The 5dδ level of BHe⁶⁺ at R = 8 bohr

An electron in ℝ³ has H = −½Δ − 5/r_A − 2/r_B in atomic units, with A and B fixed 8 apart. In ξ = (r_A+r_B)/8 and η = (r_B−r_A)/8, 5dδ has axial angular momentum m = 2, 2 nodes in ξ and no node in η. We enclose the 5dδ eigenvalue E.

Bounds are rounded outwards (lower ones down, upper ones up). Gaps and percentages come from the printed numbers, unless stated otherwise.

At R = 0 the level is the 5d state of charge 7, at −49/50. At large R, 5dδ becomes A's n = 5 parabolic state with n₁ = 2, n₂ = 0, at −1/2.

With E = −(1/32)p², 2r_Ar_B(H−E) splits into
X = −∂(ξ²−1)∂ + 4/(ξ²−1) + p²(ξ²−1) − 56ξ on ξ > 1 and Y = −∂(1−η²)∂ + 4/(1−η²) + p²(1−η²) − 24η on |η| < 1.
Let α be X's third eigenvalue, and β Y's lowest. Both grow with p, and they cancel at the p of 5dδ. So any p and λ with α ≥ λ ≥ −β prove E ≥ −(1/32)p², and the reverse inequalities prove the reverse.

For a lower bound take p = 4.68 and λ = −8.3, and put ν = 56/2p = 700/117 and x = 9.36(ξ−1). Expand in Laguerre functions, f = x e^(−x/2) Σ cₖLₖ⁽²⁾(x), whose squared norms go as the binomials C(k+2,2). X is the diagonal 18.72(k+3/2) − ν(ν−1) − 56, plus D†D with D = x d/dx + x/2 − 583/117, minus 18.72/(x+18.72). D†D is a sum of squares that link neighbouring k. The last term is −1 plus more squares, since f²x/(x+18.72) is the minimum of (f−d)² + xd²/18.72 over a second series d with coefficients dₖ. Dropping the squares that reach k ≥ 4 can only lower X + 8.3. It leaves a diagonal tail ≥ 24.4 and this form, exact in the proof and rounded here:
−50.43c₀² − 95.14c₁² − 77.95c₂² + 57.28c₃² + (3.983c₀ + 3c₁)² + 3(2.983c₁ + 4c₂)² + 6(1.983c₂ + 5c₃)² + (c₀ − d₀)² + 3(c₁ − d₁)² + 6(c₂ − d₂)² + 10(c₃ − d₃)² + 0.1603(d₀ − d₁)² + 0.6410(d₁ − d₂)² + 1.603(d₂ − d₃)².
Gaussian elimination, here and below on the exact form, gives the pivots 1.16 (d₀), −34.4 (c₀), 3.78 (d₁), −54.8 (c₁), 8.14 (d₂), 18.1 (c₂), 11.2 (d₃), 18.7 (c₃). Each negative one counts an eigenvalue under λ, and with 2 negative pivots, α ≥ −8.3.

On series Σ (2l+1)uₗPₗ⁽²⁾(η) of associated Legendre functions, Y − 8.3 has the form Σ C(l+2,4)[(2l+1)(l²+l−32.3)uₗ² + 24(l+3)(uₗ−uₗ₊₁)² + 21.9024(l+3)(l+4)(uₗ−uₗ₊₂)²/(2l+3)]. Dropping the squares that reach l ≥ 8 leaves a tail ≥ 39.7 and this symmetric 6×6 band matrix:
l | diagonal | to l+1 | to l+2 | pivot
2 | 82.37 | −120 | −93.87 | 82.4
3 | 640.6 | −720 | −511.1 | 466
4 | 3346 | −2520 | −1673 | 1663
5 | 13111 | −6720 | −4246 | 5350
6 | 32340 | −15120 | – | 11211
7 | 64159 | – | – | 12722
With no negative pivot, β ≥ 8.3 and E ≥ −(1/32)(4.68)² ≥ −0.685.

For an upper bound keep every square, but set the coefficients with k ≥ 4 or l ≥ 8 to zero, which can only raise α and β. At p = 4.63, λ = −9 and ν = 2800/463, X + 9 gives
−50.74c₀² − 96.67c₁² − 82.23c₂² + 48.15c₃² + (4.048c₀ + 3c₁)² + 3(3.048c₁ + 4c₂)² + 6(2.048c₂ + 5c₃)² + 10(1.048c₃)² + (c₀ − d₀)² + 3(c₁ − d₁)² + 6(c₂ − d₂)² + 10(c₃ − d₃)² + 0.1620(d₀ − d₁)² + 0.6479(d₁ − d₂)² + 1.620(d₂ − d₃)² + 3.240d₃²,
with pivots 1.16 (d₀), −34.2 (c₀), 3.79 (d₁), −55.0 (c₁), 8.16 (d₂), 16.3 (c₂), 14.4 (d₃), −14.0 (c₃), so α < −9. Y − 9 gives Σ C(l+2,4)[(2l+1)(l²+l−33)uₗ² + 24(l+3)(uₗ−uₗ₊₁)² + 21.4369(l+3)(l+4)(uₗ−uₗ₊₂)²/(2l+3)], which is about −226 at (u₂, u₃, u₄, u₅, u₆, u₇) = (35, 18, 8, 3, 1, 0). So β < 9 and E < −0.669.

Keeping N Laguerre and L Legendre terms, and tuning p, gives these bounds on E. The spreads are the distances between the two bounds on α, and on β, at the true p.
N | L | α spread | β spread | lower | upper | gap/(−E) | time
0 | 0 | – | – | −1.29 | none | – | 9 ms
4 | 2 | 0.1 | 29 | −1.01 | −0.60 | 61% | 10 ms
4 | 4 | 0.1 | 9 | −0.791 | −0.665 | 19% | 9 ms
4 | 6 | 0.1 | 0.5 | −0.6809 | −0.6744 | 0.96% | 9 ms
5 | 8 | 6×10⁻⁷ | 0.005 | −0.675345 | −0.675286 | 0.0087% | 10 ms
5 | 10 | 6×10⁻⁷ | 3×10⁻⁵ | −0.67528984 | −0.67528953 | 4.6×10⁻⁵% | 10 ms
5 | 12 | 6×10⁻⁷ | 6×10⁻⁸ | −0.6752895507 | −0.6752895433 | 1.1×10⁻⁶% | 10 ms
The first row, with no squares, solves 14p + 28/p − 784/p² = 75. With long cuts but one whole group of squares omitted, the bound is −0.841 without p²(1−η²) (25% too low), −0.805 without D†D (19% too low), −0.777 without 24(1−η) (15% too low) and −0.6779 without the differences of the dₖ (0.39% too low).

Uncertified, the eigenfunctions of X and Y for 5dδ have ⟨ξ⟩ = 1.755, ⟨ξ²⟩ = 3.451, ⟨η⟩ = 0.703 and ⟨η²⟩ = 0.523. So ⟨1/r_A⟩ = (1/4)(1.755 + 0.703)/(3.451 − 0.523) = 0.210, ⟨1/r_B⟩ = (1/4)(1.755 − 0.703)/(3.451 − 0.523) = 0.0898. Their unrounded values give ⟨−½Δ⟩ = 0.554 and, by the virial theorem, dE/dR = 0.015.

Going through the components of 5d, cuts that reach a gap of 0.01% before rounding give:
level | ξ, η nodes | p | N | L | E
5dσ | 2, 2 | 4.8 | 5 | 12 | [−0.73021, −0.73016]
5dπ | 2, 1 | 4.7 | 5 | 10 | [−0.69746, −0.69742]
5dδ | 2, 0 | 4.6 | 5 | 8 | [−0.67535, −0.67528]
This proves 5dσ < 5dπ < 5dδ.